Quantum energy of scalar vibrations on the triangular lattice with third neighbours at T = 1/4

The infinite triangular lattice with third neighbours has a site at each integer (r₁,r₂). Bonds join sites that differ by (1,0), (0,1), (2,0), (1,−1), (0,2) or (2,−2). Each site has one displacement u, with mass 1. Bonds have energy ½κ(u − u′)², with κ = 1 on every bond. With ħ and Boltzmann's constant 1, bound W, the excess of the quantum over the classical mean energy per mode.

Bounds are rounded outwards (lower ones down, upper ones up), and the gaps between them come from the printed numbers.

W is the mean of g = T(y coth y − 1), y = 2√x, over the eigenvalues x = ω² of D, the matrix of force constants. As a sum of 2Tx/(x + ν²) over Matsubara frequencies ν, g(x) has derivatives of alternating sign. The largest absolute row sum of D is 24, so x ≤ 24.

Summing the squares in a row of Dᵏ gives the diagonal of D²ᵏ.
D²: 12² + 12×1² = 156; D⁴: 156² + 6×21² + 6×20² + 6×6² + 24×2² + 6×1² = 29700; D⁶: 2118² + 6×369² + 6×345² + 6×186² + 6×60² + 6×56² + 12×45² + 6×27² + 12×15² + 12×6² + 30×3² + 6×1² = 6297114.

For k = 0, 1, …, the moments mₖ = ⟨xᵏ⟩ begin 1, 12, 156, 2118, 29700, 427632, 6297114, 94547682. The means of (24 − x)xᵏ begin 12, 132, 1626, 21132, 285168, 3966054.

A Gauss, Radau or Lobatto rule replaces the spectrum by a few weighted nodes with the same moments up to order K, fixing none, one or both ends of x's range as nodes. The others are the roots of a polynomial that is orthogonal under the weight which vanishes at those ends. The rule integrates a Hermite interpolant of g, whose remainder has one sign, so rules with a node at 0 give lower bounds and the others upper bounds.
K = 1: Lobatto gives (1/2) g(0) + (1/2) g(24), so W ≥ 1.099.
   Gauss gives g(12), so W ≤ 1.483.
K = 2: Radau gives (1/13) g(0) + (12/13) g(13), so W ≥ 1.433.
   Radau gives (12/13) g(11) + (1/13) g(24) ≈ 1.3000 + 0.1692, so W ≤ 1.470.
K = 3: Lobatto gives (29/542) g(0) + 0.9173 g(271/22) + (15/514) g(24) ≈ 0 + 1.380 + 0.064, so W ≥ 1.444.
   Gauss, from the roots of 2x² − 41x + 180, gives 0.2745452 g((41 − √241)/4) + 0.72545482 g((41 + √241)/4) ≈ 0.2778243 + 1.1821759, so W ≤ 1.461.
K = 4: Radau, from the roots of 30x² − 722x + 4091, gives (107/4091) g(0) + 0.4385 g(9.129) + 0.535369 g(14.9375) ≈ 0 + 0.5528 + 0.9007, so W ≥ 1.4535.
   Radau, from the roots of 58x² − 1082x + 4043, gives 0.1905 g(5.169) + 0.80019 g(13.487) + 0.009318 g(24) ≈ 0.1690 + 1.2693 + 0.0205, so W ≤ 1.4588.
K = 5: Lobatto, from the roots of 4043x² − 91154x + 475604, gives 0.02180 g(0) + 0.336192 g(8.19970) + 0.638609 g(14.3464) + 0.003398 g(24) ≈ 0 + 0.39731 + 1.04977 + 0.00747, so W ≥ 1.4545.
   Gauss, from the roots of 107x³ − 3134x² + 26048x − 50298, gives 0.07492 g(2.763) + 0.56181 g(10.862) + 0.363268 g(15.6650) ≈ 0.04370 + 0.78535 + 0.62807, so W ≤ 1.4572.
K = 6: Radau, from the roots of 8383x³ − 277636x² + 2813298x − 8318045, gives 0.0137642 g(0) + 0.118824 g(5.229) + 0.599098 g(11.7763) + 0.268314 g(16.1136) ≈ 0 + 0.10618 + 0.87818 + 0.47145, so W ≥ 1.4558.
   Radau, from the roots of 41473x³ − 1152672x² + 8938406x − 15169363, gives 0.0621083 g(2.348) + 0.486695 g(10.255) + 0.450144 g(15.19) + 0.00105293 g(24) ≈ 0.0323 + 0.6576 + 0.7647 + 0.0023, so W ≤ 1.4569.

Gaps are relative to the last row's midpoint, W ≈ 1.46, and some odd K are skipped.
K | W ≥ | W ≤ | gap/W
6 | 1.4558 | 1.4569 | 0.075%
7 | 1.45600 | 1.45656 | 0.038%
8 | 1.45626 | 1.45651 | 0.017%
10 | 1.456355 | 1.456411 | 0.0038%
12 | 1.456376 | 1.456389 | 0.00089%
14 | 1.4563805 | 1.4563836 | 0.00021%
16 | 1.45638160 | 1.45638230 | 4.8×10⁻⁵%
These rules and 20 exact moments took 0.1 s. The Wigner–Kirkwood series begins 4 − 208/15 + 22592/315 − 2816/7 ≈ −340.4, with growing terms. At K = 8, knowing only x ≤ 48 gives W ≤ 1.45653, and having no ceiling W ≤ 1.45656, which multiply the gap by 1.1 and 1.2.

The derivatives of √x and ln x alternate too, so the K = 16 rules put the zero-point energy per mode at 1.70543 ≤ ⟨ω⟩/2 ≤ 1.70573. For the classical free energy T⟨ln(ω/T)⟩ they give only the upper bound 0.6474, since the lower rule has a node at ω = 0.